Bounds on the hydrogen-migration energies of HCS⁺

HCS⁺ lies in the yz plane, with z pointing from C to S and H on the +y side. The geometries, and the symmetries whose lowest states are wanted, are (each labelled in its own group):
∠HCS | C–H | C–S | state | configuration
50° | 1.76 Å | 1.61 Å | ¹A′ in Cs | 6a′² 7a′² 8a′² 9a′² 2a″²
70° | 1.27 Å | 1.56 Å | ¹A′ in Cs | 6a′² 7a′² 8a′² 2a″² 9a′²
90° | 1.15 Å | 1.54 Å | ¹A′ in Cs | 6a′² 7a′² 8a′² 2a″² 9a′²
180° | 1.10 Å | 1.48 Å | ¹A₁ in C₂v | 5σ² 6σ² 7σ² 2π⁴

At each geometry Ĥ is the Coulomb Hamiltonian of 10 electrons (12 more are frozen) in 9 orbitals: the highest occupied orbitals of restricted Hartree–Fock in cc-pVTZ, and the virtual combinations that complete the STO-3G space by largest overlap. Its rounded integrals define a finite-basis problem, not the continuum one. Bound the energy differences, in mEh, from k Lanczos steps on each Hartree–Fock (HF) determinant. Bounds are rounded outwards. Widths are taken from the printed bounds; other table entries, intermediate steps and diagnostics use unrounded values.

As exceptions, Ritz differences, bounds on differences and percentages based on them come from bounds that are already rounded. The percentage after “at least” is rounded down.

Count each spectrum from its own HF energy (−435.661 Eh at 180°), so that the first Lanczos element is a₁ = 0. Later diagonal elements are a_k, and off-diagonal ones b_k. β is the second level rounded down, proved by an untimed Cholesky factorization of the whole matrix with its lowest state lifted. Percentages are the largest uncertified weights of excitations.
∠HCS | HF energy | states | second level | β | largest part of b₁² | b₁ | a₂ | b₂
50° | 110.74974 | 2744 | 91% 9a′ → 10a′ | 94 | 9.6% 9a′ 2a″ → 3a″ 12a′ | 376.35 | 1535.17 | 787.93
70° | 122.48192 | 2744 | 76% 9a′ → 10a′ | 37 | 9.5% 8a′ 2a″ → 10a′ 3a″ | 405.76 | 1664.38 | 837.31
90° | 107.17227 | 2744 | 67% 9a′ → 10a′ | 49 | 8.5% 2a″ 9a′ → 10a′ 3a″ | 432.72 | 1726.21 | 898.50
180° | 0 | 1436 | 93% 2π → 3π | 162 | 32% 2π² → 3π² | 449.01 | 1849.30 | 908.64

The lowest Ritz value U is an upper bound, and Temple's U − σ²/(β − U) a lower one. Lehmann's, the best from the same moments, is the lowest level after adding the diagonal element that makes β an eigenvalue. Take k = 2. At 180°, U = 1849.30/2 − √(1849.30²/4 + 449.01²) ≈ −103.25, with the residual σ = 908.64×103.25/√(449.01² + 103.25²) = 203.63, so Temple gives −103.25 − 203.63²/265.25 ≈ −259.6. Lehmann's extra element is 162 + 908.64²/(1849.30 − 162 + 449.01²/162) = 443.6, which gives −233.5. At 70°, U = 1664.38/2 − √(1664.38²/4 + 405.76²) ≈ −93.65, with the residual σ = 837.31×93.65/√(405.76² + 93.65²) = 188.30, so Temple gives −93.65 − 188.30²/130.65 ≈ −365.1. Lehmann's extra element is 37 + 837.31²/(1664.38 − 37 + 405.76²/37) = 152.4, which gives −322.6.

To enclose the difference between 70° and 180° (uncertified, 130.4), start from that of the HF energies, add a bound on the first one's correlation energy, and subtract the opposite bound on the second's. The correlation energies shown use Lehmann's bound:
k | ms | correlation, 180° | correlation, 70° | Ritz difference (no bound) | Temple | Lehmann | width/difference
1 | 7 | [−1244.5, 0] | [−4449.9, 0] | 122.5 | [−4327.5, 1367.0] | [−4327.5, 1367.0] | 44
2 | 13 | [−233.5, −103.2] | [−322.6, −93.6] | 132.1 | [−139.5, 288.5] | [−97.0, 262.4] | 2.8
3 | 19 | [−151.6, −119.8] | [−166.0, −108.6] | 133.68 | [52.6, 178.5] | [76.2, 165.5] | 0.68
4 | 25 | [−135.5, −124.8] | [−135.7, −113.5] | 133.78 | [94.7, 151.6] | [111.5, 144.5] | 0.25
6 | 37 | [−129.0, −127.3] | [−123.2, −117.5] | 132.28 | [116.9, 135.8] | [126.5, 134.0] | 0.058
8 | 49 | [−128.23, −127.81] | [−121.1, −119.0] | 131.29 | [122.79, 132.42] | [129.19, 131.72] | 0.019
10 | 61 | [−128.030, −127.955] | [−120.34, −119.70] | 130.74 | [128.526, 130.894] | [130.096, 130.812] | 0.0055
12 | 73 | [−127.983, −127.973] | [−120.14, −119.92] | 130.53 | [129.694, 130.552] | [130.314, 130.545] | 0.0018

Against the uncertified −127.98 and −120.07, the printed upper bounds at k = 4 are off by 3.18 and 6.57, which cancel to 3.39 in their difference. In the enclosure they add, along with Lehmann's 7.52 and 15.63, to 32.9 before its own rounding. The first row to prove that 70° lies above 180° is k = 3. Correlation within this space raises the difference by at least 6.3%.

∠HCS | largest weights (uncertified) | correlation, k = 12 | above 180° | kJ/mol | CCSD(T), kJ/mol
50° | 90% RHF and 1.3% 2a″² → 3a″² | [−108.825, −108.788] | [129.897, 129.945] | [341.04, 341.18] | 311.2
70° | 88% RHF and 1.3% 8a′ 2a″ → 10a′ 3a″ | [−120.14, −119.92] | [130.314, 130.545] | [342.13, 342.75] | 310.7
90° | 83% RHF and 2.7% 2a″ 9a′ → 10a′ 3a″ | [−139.57, −139.34] | [95.575, 95.816] | [250.93, 251.57] | 231.6
180° | 90% RHF and 5.5% 2π² → 3π² | [−127.983, −127.973] | 0 | 0 | 0

No other symmetry of the same spin in this space falls below these bounds. So in this model any path from 180° through the 70° geometry climbs at least 342.13 kJ/mol; other paths are not bounded. The last column, uncertified, correlates the valence electrons in all of cc-pVTZ. It puts 70° 9.3% below the middle of its interval, an effect of the small space that the bounds do not cover.